Bottom of the lowest band, from local energies, in a one-dimensional lattice without a centre of inversion

A particle in the infinite continuum has H = −∇² + V, where

V = −C₁ − 0.6 C₂ − 0.6 C₃
C₁ = cos 2x
C₂ = sin 2x
C₃ = cos 3x

Here x is the position times the lattice's wave number b, and energies are in units of ħ²b²/2m. Bound the least energy E₀, which is measured from V's mean.

Bounds and percentage ranges are rounded outwards (lower limits down, upper ones up). Percentages come from the printed numbers.

Term by term V ≥ −(1×1 + 0.6×1 + 0.6×1) = −2.2, and subdividing the cell proves V ≥ v = −1.68. To improve on E₀ ≥ −1.68, write H = (∇ + ∇S)†·(∇ + ∇S) + ε, with S real and periodic. Here ε = V + ∇²S − |∇S|² is the local energy of exp(−S). The first term is nonnegative and annihilates exp(−S), so min ε ≤ E₀ ≤ max ε (Barta).

Build S from C₁, C₂ and C₃. Each symmetrized wave C below has −∇²C = tC, so its coefficient in ∇Cᵢ·∇Cⱼ is that in CᵢCⱼ times (tᵢ + tⱼ − t)/2.

wave | t | size at most
C₁ | 4 | 1
C₂ | 4 | 1
C₃ | 9 | 1
C₄ = cos x | 1 | 1
C₅ = sin x | 1 | 1
C₆ = cos 4x | 16 | 1
C₇ = sin 4x | 16 | 1
C₈ = cos 5x | 25 | 1
C₉ = sin 5x | 25 | 1
C₁₀ = cos 6x | 36 | 1

C₁² = 1/2 + (1/2) C₆, so |∇C₁|² = 2 − 2 C₆
C₁C₂ = (1/2) C₇, so ∇C₁·∇C₂ = −2 C₇
C₁C₃ = (1/2) C₄ + (1/2) C₈, so ∇C₁·∇C₃ = 3 C₄ − 3 C₈
C₂² = 1/2 − (1/2) C₆, so |∇C₂|² = 2 + 2 C₆
C₂C₃ = −(1/2) C₅ + (1/2) C₉, so ∇C₂·∇C₃ = −3 C₅ − 3 C₉
C₃² = 1/2 + (1/2) C₁₀, so |∇C₃|² = 9/2 − (9/2) C₁₀

For S = s₁C₁ + s₂C₂ + s₃C₃, ε has mean −2 s₁² − 2 s₂² − 4.5 s₃², and its terms include C₁ times −1 − 4 s₁, C₂ times −0.6 − 4 s₂ and C₃ times −0.6 − 9 s₃.

The coefficients −0.25, −0.15 and −1/15 would make ∇²S cancel V. Tuned for a term-by-term estimate, S = −0.25 C₁ − 0.15 C₂ − 0.066 C₃ gives
ε = −0.189602 − 0.006 C₃ − 0.099 C₄ + 0.0594 C₅ + 0.08 C₆ + 0.15 C₇ + 0.099 C₈ + 0.0594 C₉ + 0.019602 C₁₀.
The waves add up to at most 0.5725 in size, so E₀ ≥ −0.763.

Tuned for the true minimum, S = −0.21 C₁ − 0.11 C₂ − 0.055 C₃ gives
ε = −0.1260125 − 0.16 C₁ − 0.16 C₂ − 0.105 C₃ − 0.0693 C₄ + 0.0363 C₅ + 0.064 C₆ + 0.0924 C₇ + 0.0693 C₈ + 0.0363 C₉ + 0.0136125 C₁₀.
Subdivision proves −0.411 ≤ ε ≤ 0.32 everywhere.

Since min ε is concave in S, it can be maximized numerically, and then proved by subdivision. The listed waves join S in order of their terms' sizes in the last ε above. The shortfall is measured from the upper end of −0.1920 ≤ E₀ ≤ −0.1919, which Ritz's method and a Schur complement give in 53 fully symmetric functions (the ground state is positive, so it has that symmetry).

waves in S | rounded coefficients of C₁, C₂, C₃ | E₀ ≥ | relative shortfall | time
C₁, C₂ and C₃ | −0.21, −0.11, −0.054 | −0.407 | 112% | 10 ms
+ C₄, C₇ | −0.23, −0.14, −0.046 | −0.325 | 69% | 14 ms
+ C₅, C₆, C₈ | −0.24, −0.14, −0.056 | −0.235 | 22% | 12 ms
+ C₉, C₁₀ | −0.24, −0.14, −0.052 | −0.219 | 14% | 21 ms
+ 10 more from the previous row's ε | −0.24, −0.15, −0.054 | −0.206 | 7.3% | 30 ms

The dual of the first row minimizes the energy over densities subject only to the uncertainty relation ⟨−∇²⟩ ≥ 4 ⟨C₁⟩²/⟨2 − 2 C₆⟩ and those for other mixtures of C₁, C₂ and C₃. These means are uncertified:

mean of | relaxed density | ground state
C₁ | 0.41 | 0.25
C₂ | 0.18 | 0.14
C₃ | 0.28 | 0.09
−∇² | 0.28 | 0.20

Second-order perturbation theory gives −1²×(1/2)/4 − 0.6²×(1/2)/4 − 0.6²×(1/2)/9 ≈ −0.1900, which is provably too high, by 0.99% to 1.1% of |E₀|.